Lower bounds from smaller clusters, for charges (+4, +3, −3, −3) of masses (3, 3, 1, 1) in a plane

Four point charges move in a continuous plane, with H = Σ pᵢ²/2mᵢ + Σᵢ<ⱼ qᵢqⱼ/rᵢⱼ and ħ = 1. Particles 1 to 4 have charges +4, +3, −3, −3 and masses 3, 3, 1, 1. E is the bottom of the spectrum, at zero total momentum, with identical particles symmetric in space. Labels such as 13 name groups of particles. Bound E by splitting H.

Bounds are rounded outwards (lower ones down, upper ones up). Gaps, and percentages of them, come from the printed numbers.

If H is split into pieces, E is at least the sum of their ground energies. An attraction −g/r with kinetic energy νk²/2, where the momentum k is conjugate to the separation, has the ground energy −2g²/ν. An isolated pair has ν = 1/mᵢ + 1/mⱼ:
attracting pairs | g | ν | energy alone
13, 14 | 12 | 4/3 | −216
23, 24 | 9 | 4/3 | −121.5

Drop the repulsions (12, 34) and divide each particle's kinetic energy equally among its attractions. Rounded down, the pairs get ν₁₃ = ν₁₄ = ν₂₃ = ν₂₄ = 2/3, so E ≥ −2[2 × 144/(2/3) + 2 × 81/(2/3)] = −1350.0. Better, particle 1 gives 0.5 to 13 and 0.5 to 14; 2 gives 0.5 to 23 and 0.5 to 24; 3 gives 0.6 to 13 and 0.4 to 23; 4 gives 0.6 to 14 and 0.4 to 24. Then ν₁₃ = ν₁₄ = 23/30; ν₂₃ = ν₂₄ = 17/30, and E ≥ −2[2 × 144/(23/30) + 2 × 81/(17/30)] ≥ −1323.1.

At zero total momentum p₁ can be eliminated, and any combination Σcₙpₙ with cⱼ − cᵢ = 1 (and c₁ = 0) is conjugate to the separation of i and j. A semidefinite program picks
k₁₃ = 0.385p₂ + p₃ + 0.222p₄, ν₁₃ = 1.028
k₁₄ = 0.385p₂ + 0.222p₃ + p₄, ν₁₄ = 1.028
k₂₃ = −0.467p₂ + 0.533p₃ − 0.141p₄, ν₂₃ = 0.828
k₂₄ = −0.467p₂ − 0.141p₃ + 0.533p₄, ν₂₄ = 0.828
To three decimals, Σνk² is 0.666p₂² + 1.33p₃² + 1.33p₄² + 0.664p₂·p₃ + 0.664p₂·p₄ + 0.664p₃·p₄, and twice the kinetic energy is 0.667p₂² + 1.333p₃² + 1.333p₄² + 0.667p₂·p₃ + 0.667p₂·p₄ + 0.667p₃·p₄. Unrounded, the latter minus the former is positive semidefinite. So E ≥ −2[2 × 144/1.028 + 2 × 81/0.828] ≥ −951.7.

A triple can also keep part of a repulsion. Each takes a positive part of the kinetic form, which fixes its three ν (rounded here, with their shares of the isolated values; the rest of each is spent in triples that lack that pair). Its energy is at least inf (hφ)/φ for its Hamiltonian h and any φ > 0 (Barta). Here log φ is a polynomial of 255 terms in compactified distances, and Bernstein expansions verify the infimum. With optimized shares:
134: potential −6/r₁₃ − 6/r₁₄ + 7.38/r₃₄, with ν₁₃ = 0.5628 (42%), ν₁₄ = 0.5628 (42%), ν₃₄ = 0.2679 (13%). Its pair 13 alone would have −127.9, and the triple is above −133.01.
234: potential −1.44/r₂₃ − 1.44/r₂₄ + 1.62/r₃₄, with ν₂₃ = 0.1731 (13%), ν₂₄ = 0.1731 (13%), ν₃₄ = 0.0385 (1.9%). Its pair 23 alone would have −23.96, and the triple is above −27.05.
123 (and likewise 124): potential −6/r₁₃ − 7.56/r₂₃ + 6/r₁₂, with ν₁₃ = 0.7377 (55%), ν₂₃ = 1.0209 (77%), ν₁₂ = 0.1259 (19%). Its pair 23 alone would have −112.0, and the triple is above −149.15, by a smaller φ of 71 terms.
So E ≥ −133.01 − 27.05 − 2 × 149.15 ≥ −458.4.

From above, 200 correlated Gaussians give E ≤ −378.8, in ball arithmetic. Relative to that energy:
pieces | E ≥ | gap | seconds
pairs, equal shares | −1350.0 | 256% | –
pairs, tuned shares | −1323.1 | 249% | –
pairs, mixed momenta | −951.7 | 151% | 0.02
triples | −458.4 | 21% | 170
Thus −458.4 ≤ E ≤ −378.8, from the row for triples. Triples close 86% of the gap that pairs leave.

The rest is uncertified. The triples' own trial energies add up to −435.6, so up to about 29% of their gap comes from bounding them, and the rest from the splitting. With the repulsions dropped, the best triples would give about −901. In the Gaussian state the repulsion is 158 (12) and 132 (34), or 51% of the pairs' gap of 572.9. Each triple's mean in that state exceeds its bound. The last column is the loss, relative to |E|, of the best splitting without that triple and its copies.
triple | mean | excess, over all copies | loss without it
134 | −107.57 | 25.44 | 17%
234 | −16.63 | 10.42 | 0.56%
123 (×2) | −127.33 | 43.64 | 69%

The relaxations' optimal ⟨1/r⟩, beside the Gaussian state's:
pairs | coupling | pairs' optimum | triples' optimum | Gaussians
12 | +12 | dropped | 13 | 13.2
13, 14 | −12 | 46.7 | 28 | 27.9
23, 24 | −9 | 43.5 | 25 | 21.1
34 | +9 | dropped | 10 | 14.7